Pairing of 24 active neutrons in orbits of a spherical Nilsson potential: quasi-spin bounds

Above a frozen core, the model keeps five levels (0f7/2, 1p3/2, 0f5/2, 1p1/2, 0g9/2) at ε = 0, 2.6, 3.3, 4, 7 MeV, with room for Ω = 4, 2, 3, 1, 5 time-reversed pairs. All 24 neutrons are paired (seniority 0). With p_j pairs in level j, and S₊ = Σ S_j₊ creating a pair in any state,
H = 5.2 p₂ + 6.6 p₃ + 8 p₄ + 14 p₅ − G S₊S₋, G = 0.8 MeV.
Bound the lowest energy E in this sector.

Bounds are rounded outwards (lower ones down, upper ones up), and the terms that go into them to the safe side. Gaps come from the printed numbers, unless stated otherwise.

The levels are quasi-spins 2, 1, 3/2, 1/2, 5/2, with S_j₊S_j₋ = p_j(Ω_j − p_j + 1). The Fermi sea p = (4, 2, 3, 1, 2) gives E ≤ 66.2 − 0.8·(4·1 + 2·1 + 3·1 + 1·1 + 2·4) = 51.8. The total quasi-spin is ≤ 15/2, so its Casimir gives S₊S₋ ≤ 12·4 = 48 and E ≥ 66.2 − 0.8·48 = 27.8. The state φ that attains 48 fills each level to 4/5, and has energy (4/5)·108.2 − 38.4 ≤ 48.16.

Schur complement. The state φ draws 12 of 15 places without replacement, so its energy variance is (12·3/14)·[1228.76/15 − (108.2/15)²] ≤ 76.848. Orthogonal to φ the quasi-spin is ≤ 13/2, so S₊S₋ ≤ 11·3 and H ≥ 66.2 − 0.8·33 = 39.8. The lower root of (48.16 − E)(39.8 − E) = 76.848 gives E ≥ 34.26.

Cauchy–Schwarz. Here the hole ordering S₊S₋ = S₋S₊ + 9 does better. With weights w = 0.166, 0.114, 0.19, 0.071, 0.459 of sum 1, S₋S₊ ≤ Σ S_j₋S_j₊/w_j, so H ≥ Σ f_j(p_j) − 7.2 with convex f_j:
f₁ = −(0.8/0.166)(p + 1)(4 − p), increments −9.64, 0, 9.64, 19.28
f₂ = 5.2 p − (0.8/0.114)(p + 1)(2 − p), increments 5.20, 19.24
f₃ = 6.6 p − (0.8/0.19)(p + 1)(3 − p), increments 2.39, 10.81, 19.23
f₄ = 8 p − (0.8/0.071)(p + 1)(1 − p), increments 19.27
f₅ = 14 p − (0.8/0.459)(p + 1)(5 − p), increments 8.77, 12.26, 15.74, 19.23, 22.71
The 12 smallest increments end at 19.24 (next: 19.27) and give p = (3, 2, 3, 0, 4), so E ≥ −19.278 + 10.4 + 19.8 − 11.268 + 47.285 − 7.2 ≥ 39.73.

Two-level pieces. Write H as a sum of four pieces, each with one step of the spectrum and a share of G, so that E is at least the sum of their minima. With q pairs above level k, a piece is tridiagonal in q, for two quasi-spins that Perron–Frobenius makes maximal.
k | piece | quasi-spins | q | lowest ≥
1 | 5.2 q − 0.144 S₊S₋ | 2, 11/2 | 8 to 11 | 36.030
2 | 1.4 q − 0.072 S₊S₋ | 3, 9/2 | 6 to 9 | 5.806
3 | 1.4 q − 0.104 S₊S₋ | 9/2, 3 | 3 to 6 | 0.929
4 | 6 q − 0.48 S₊S₋ | 5, 5/2 | 2 to 5 | −2.256
Piece 1 has diagonal (36.416, 42.048, 48.256, 55.04) and off-diagonal −0.144·(√108, √120, √66). Shifted by −36.030, its pivots are 0.386, 0.216, 0.718, 17 > 0.
Piece 2 has diagonal (6.24, 7.568, 9.184, 11.088) and off-diagonal −0.072·(√126, √160, √108). Shifted by −5.806, its pivots are 0.434, 0.257, 0.150, 1.6 > 0.
Piece 3 has diagonal (2.016, 2.688, 3.776, 5.28) and off-diagonal −0.104·(√108, √160, √126). Shifted by −0.929, its pivots are 1.09, 0.684, 0.318, 0.069 > 0.
Summing all four, E ≥ 40.50.

Barta. No off-diagonal element of H is positive, so E is at least the least local energy Hψ/ψ of any ψ > 0. With the amplitude Π x_j^p_j on each placement of the 12 pairs, Hψ/ψ = Σ 2ε_j p_j − G[12 + (Σ p_j/x_j)(Σ (Ω_j − p_j) x_j)]. For x = 1, 0.76, 0.69, 0.63, 0.35, the five lowest of the 29 fillings p and the highest are
(4, 2, 3, 1, 2): 66.2 − 0.8·(12 + 18.281·1.05) ≥ 41.24
(4, 0, 3, 0, 5): 89.8 − 0.8·(12 + 22.6336·2.15) ≥ 41.27
(4, 0, 2, 1, 5): 91.2 − 0.8·(12 + 22.772·2.21) ≥ 41.33
(1, 2, 3, 1, 5): 108.2 − 0.8·(12 + 23.853·3) ≥ 41.35
(4, 1, 2, 0, 5): 88.4 − 0.8·(12 + 22.501·2.08) ≥ 41.35
(2, 2, 3, 1, 4): 94.2 − 0.8·(12 + 21.996·2.35) ≥ 43.24
So E ≥ 41.24.

The projected BCS state (S₁₊ + 0.73 S₂₊ + 0.66 S₃₊ + 0.59 S₄₊ + 0.32 S₅₊)¹²|0⟩/12! has a squared norm of about 0.00306, the t¹² coefficient of (1 + t)⁴ (1 + 0.5329 t)² (1 + 0.4356 t)³ (1 + 0.3481 t) (1 + 0.1024 t)⁵. It has ⟨p⟩ ≈ 3.77, 1.79, 2.63, 0.848, 2.96 and, from unrounded values, Σ 2ε_j⟨p_j⟩ ≤ 74.84286 and ⟨S₊S₋⟩ ≥ 40.97008, so E ≤ 74.84286 − 0.8·40.97008 ≤ 42.0668. Barta's least and greatest local energies Hψ/ψ for a converged ψ > 0 (29 components, 10 ms) give 42.0581 ≤ E ≤ 42.0582, with ⟨p⟩ ≈ 3.77, 1.79, 2.62, 0.847, 2.97. That upper bound is a gain of 9.7418 MeV on the sea, of which this projected state misses 0.088%.

The column G = 0.8 gives the gap from each lower bound above to 42.0582, as a share of that gain. The other two use their own gains, and retuned, unrounded bounds.
method | G = 0.2 | G = 0.8 | G = 3.2 | time
Casimir | 1162% | 146% | 24% | <1 ms
Schur | 1300% | 80% | 1.2% | <1 ms
Cauchy–Schwarz | 1.0% | 24% | 23% | 30 ms
two-level pieces | 54% | 16% | 0.81% | 40 ms
Barta | 47% | 8.4% | 0.34% | 20 ms